Barta's bound for the XXZ model on a ring of 7 with second-neighbour bonds

For 7 spins 1/2, H = Σ (−SᵢˣSⱼˣ − SᵢʸSⱼʸ − 0.5 SᵢᶻSⱼᶻ) over 14 bonds: 1–2, 1–3, 1–6, 1–7, 2–3, 2–4, 2–7, 3–4, 3–5, 4–5, 4–6, 5–6, 5–7, 6–7. Bound the lowest energy E with total Sᶻ = 1/2, and the step from E to the lowest energy with Sᶻ = 3/2.

Bounds are rounded outwards (lower ones down, upper ones up) unless marked “about”, and the stars' minima are rounded down. Errors and the step's range come from the printed bounds.

Every exchange element is −1/2, though the graph has odd loops, so E ≥ min Hψ/ψ for any ψ > 0 on the 35 configurations with 3 spins down. If a counts antiparallel bonds, ψ = 1 has Hψ/ψ = −1.75 − 0.25a. As a is at most 10 and averages 14×2×3×4/(7×6) = 8, −4.25 ≤ E ≤ −3.750.

Take ψ = tᵃ with t = 1.04. Exchanging an antiparallel bond's spins adds −½t^(the change in a) to the diagonal energy. The worst configuration at each a:
a | configurations | down spins of the worst | Hψ/ψ
10 | 7 | {1,2,5} | 0.75 − ½(2 + 6t⁻² + 2t⁻⁴) ≥ −3.879
8 | 21 | {1,3,5} | 0.25 − ½(2t² + 6) ≥ −3.832
6 | 7 | {1,2,3} | −0.25 − ½(2t⁴ + 4t²) ≥ −3.584
So E ≥ −3.879. Raising t worsens the row a = 8, and lowering it a = 10. Numerically, those values of a hold 60% and 24% of the true state's weight.

For comparison, a star of d bonds with Sᶻ = m has its lowest level at −Δ/4 − ½√((d+1)²/4 + (Δ² − 1)m²) if |m| ≤ (d − 1)/2, where Δ = −0.5 is the zz coupling. Its polarized states, at Δd/4, lie higher. H is half the sum of the stars of 4 bonds around every site, with the minima 0.125 − ½√(2.5² − 0.75×0.5²), so E ≥ ½(−7×1.107) = −3.8745.

The eigenvector certifies −3.77266 ≤ E ≤ −3.77265. Barta's and Rayleigh's bounds, each optimized, with parameters counted after symmetry and errors relative to that upper end:
  tᵃ (1 parameter): −3.841 (1.8%) and −3.77197 (0.018%)
  a factor per bond and site (2 parameters): −3.7787 (0.16%) and −3.77264 (<0.001%)
  + pairs at distance 2 (2 parameters): −3.7787 (0.16%) and −3.77264 (<0.001%)
Rayleigh's best t is about 1.056, and at its unrounded value Barta's bound is about −3.87.

With 2 spins down, such functions give [−3.43008, −3.43007]. So by them alone the step lies between −3.43008 + 3.77264 = 0.34256 and −3.43007 + 3.7787 = 0.34863. That sector's eigenvector certifies [−3.43008, −3.43007], and the two eigenvectors narrow the difference to [0.34257, 0.34259].